Cutting a C₁₉H₁₃ anion with four hexagons into fragments: lower bounds in the Hubbard model

The neutral parent is C₁₉H₁₃, with the SMILES [CH]1C=Cc2cccc3cc(-c4ccccc4)cc1c23. Its 19 carbons, numbered in that order, have one π orbital each, and the 22 bonds are 1–2–…–16, 17–18–19, 1–18, 4–19, 8–19, 10–17 and 11–16. The Hamiltonian is H = −t Σ hᵢⱼ + U Σ nᵢ↑nᵢ↓, where hᵢⱼ = Σσ (c†ᵢσ cⱼσ + h.c.) hops along a bond. Here t = 1 and U = 12, so energies are in units of t.

We bound E₀, the lowest energy of this finite lattice model with 20 π electrons, using interacting pieces of at most six atoms.

Bounds are rounded outwards (lower ones down, upper ones up). Gaps and percentages come from the printed numbers.

From above, the best determinant found, with Sᶻ = 1, gives 7.114 and a matrix-product state of bond dimension 200 gives E₀ ≤ 5.207, with a hopping energy of −11.0. For a lower bound, put xᵢ = nᵢ − 1 and qᵢ = xᵢ²/2. Since Σxᵢ = 1, the on-site terms equal 12Σqᵢ + 6, and any multiple μ(Σxᵢ − 1) can be subtracted. If H is cut into pieces, E₀ is at least the sum of their lowest eigenvalues, each taken over all electron numbers N and spins S (Anderson's bound).

Start with the stars (an atom and its neighbours). Each term is shared equally among those of the 19 pieces that contain it. Here μ = 4.2, which leaves a constant of 10.2. Like pieces share a row.

piece | how many | N, S | energy ≥
−0.5(h₁₂ + h₂₃) + 4(q₁ + q₂ + q₃) − 1.4(x₁ + x₂ + x₃) | 5 | 3, 1/2 | −0.354
−0.5(h₁₂ + h₁,₁₈) + 4(q₁ + q₂) + 3q₁₈ − 1.4(x₁ + x₂) − 1.05x₁₈ | 6 | 3, 1/2 | −0.380
−0.5(h₁,₁₈ + h₁₇,₁₈ + h₁₈,₁₉) + 4(q₁ + q₁₇) + 3(q₁₈ + q₁₉) − 1.4(x₁ + x₁₇) − 1.05(x₁₈ + x₁₉) | 5 | 5, 1/2 | −0.586
−0.5(h₄,₁₉ + h₈,₁₉ + h₁₈,₁₉) + 3(q₄ + q₈ + q₁₈ + q₁₉) − 1.05(x₄ + x₈ + x₁₈ + x₁₉) | 1 | 5, 1/2 | −0.649
−0.5(h₈₉ + h₉,₁₀) + 3(q₈ + q₁₀) + 4q₉ − 1.05(x₈ + x₁₀) − 1.4x₉ | 2 | 3, 1/2 | −0.403

So E₀ ≥ 10.2 − 5×0.354 − 6×0.380 − 5×0.586 − 0.649 − 2×0.403 = 1.765. The pieces' ground states disagree: ⟨h₁,₁₈⟩ is 0.74 in {1, 17, 18, 19} but 0.80 in {1, 2, 18} (the symmetry-averaged trial state has 0.51), and ⟨q₈⟩ is 0.027 in {8, 9, 10} but 0.216 in {7, 8, 9, 19} (the trial state has 0.075). Moving a little of a term to the piece where it contributes the higher energy raises the sum.

The next table tunes the shares, then adds a free-electron piece that spans the whole graph (its minimum is −Σ|one-electron levels|), and then lets overlapping pieces trade terms Sᵢ·Sⱼ, xᵢxⱼ and longer hops that cancel in the sum. Each entry has its own tuned μ. A linking piece is a bond that those rings miss, with its neighbours if that makes at most six.

pieces | how many | atoms in each | equal | tuned | free piece | trades | gap/hopping energy | seconds
bonds | 22 | 2 | −4.11 | −4.08 | −3.68 | −3.68 | 81% | 2.6
stars | 19 | 3–4 | 1.84 | 3.07 | 3.07 | 3.10 | 19% | 7.2
connected triples | 31 | 3 | 0.98 | 1.72 | 1.72 | 1.75 | 31% | 8.0
hexagons with linking pieces | 5 | 6 | 3.54 | 3.97 | 3.97 | 4.01 | 11% | 27
connected sets of four | 50 | 4 | 1.36 | 3.33 | 3.33 | 3.45 | 16% | 41
bonds with all their neighbours | 22 | 4–6 | 2.38 | 3.67 | 3.67 | 3.80 | 13% | 52

For the hexagons with linking pieces, the three steps remove 26%, 0% and 2% of the equal shares' gap.

Here is a whole certificate on the hexagons with linking pieces, with the shares from the column “tuned” rounded. Here μ = 4.2, which leaves a constant of 10.2. Copies are images under the symmetries of H. A piece's slack is its mean in the symmetry-averaged trial state less its bound.

piece | copies | N, S | energy ≥ | slack
−(h₁₂ + h₁,₁₈ + h₂₃ + h₃₄) − 0.5(h₄,₁₉ + h₁₈,₁₉) + 12(q₁ + q₂ + q₃) + 6q₄ + 5.8q₁₈ + 4q₁₉ − 4.2(x₁ + x₂ + x₃) − 2.1(x₄ + x₁₈) − 1.4x₁₉ | 2 | 7, 1/2 | −1.445 | 0.284
−(h₈₉ + h₁₇,₁₈) − 0.5(h₈,₁₉ + h₁₈,₁₉) − 0.6(h₉,₁₀ + h₁₀,₁₇) + 6.2(q₈ + q₁₈) + 10.4(q₉ + q₁₇) + 4.5q₁₀ + 4q₁₉ − 2.1(x₈ + x₁₈) − 3.6(x₉ + x₁₇) − 1.5x₁₀ − 1.4x₁₉ | 1 | 7, 1/2 | −1.297 | 0.407
−0.4(h₉,₁₀ + h₁₀,₁₇ + h₁₁,₁₂ + h₁₁,₁₆) − h₁₀,₁₁ + 1.6(q₉ + q₁₇) + 7.5q₁₀ + 8.1q₁₁ + 2.3(q₁₂ + q₁₆) − 0.6(x₉ + x₁₇) − 2.7x₁₀ − 2.6x₁₁ − 0.8(x₁₂ + x₁₆) | 1 | 7, 1/2 | −0.794 | 0.260
−0.6(h₁₁,₁₂ + h₁₁,₁₆) − (h₁₂,₁₃ + h₁₃,₁₄ + h₁₄,₁₅ + h₁₅,₁₆) + 3.9q₁₁ + 9.7(q₁₂ + q₁₆) + 12(q₁₃ + q₁₄ + q₁₅) − 1.6x₁₁ − 3.4(x₁₂ + x₁₆) − 4.2(x₁₃ + x₁₄ + x₁₅) | 1 | 7, 1/2 | −1.325 | 0.077

So E₀ ≥ 10.2 − 2×1.445 − 1.297 − 0.794 − 1.325 = 3.894. The slacks of all copies add up to 1.312, which is this certificate's gap up to rounding, and 43% of that lies in the piece on {1, 2, 3, 4, 18, 19} and its image. The best entry in the table of all the cuts gives 4.01 ≤ E₀ ≤ 5.207.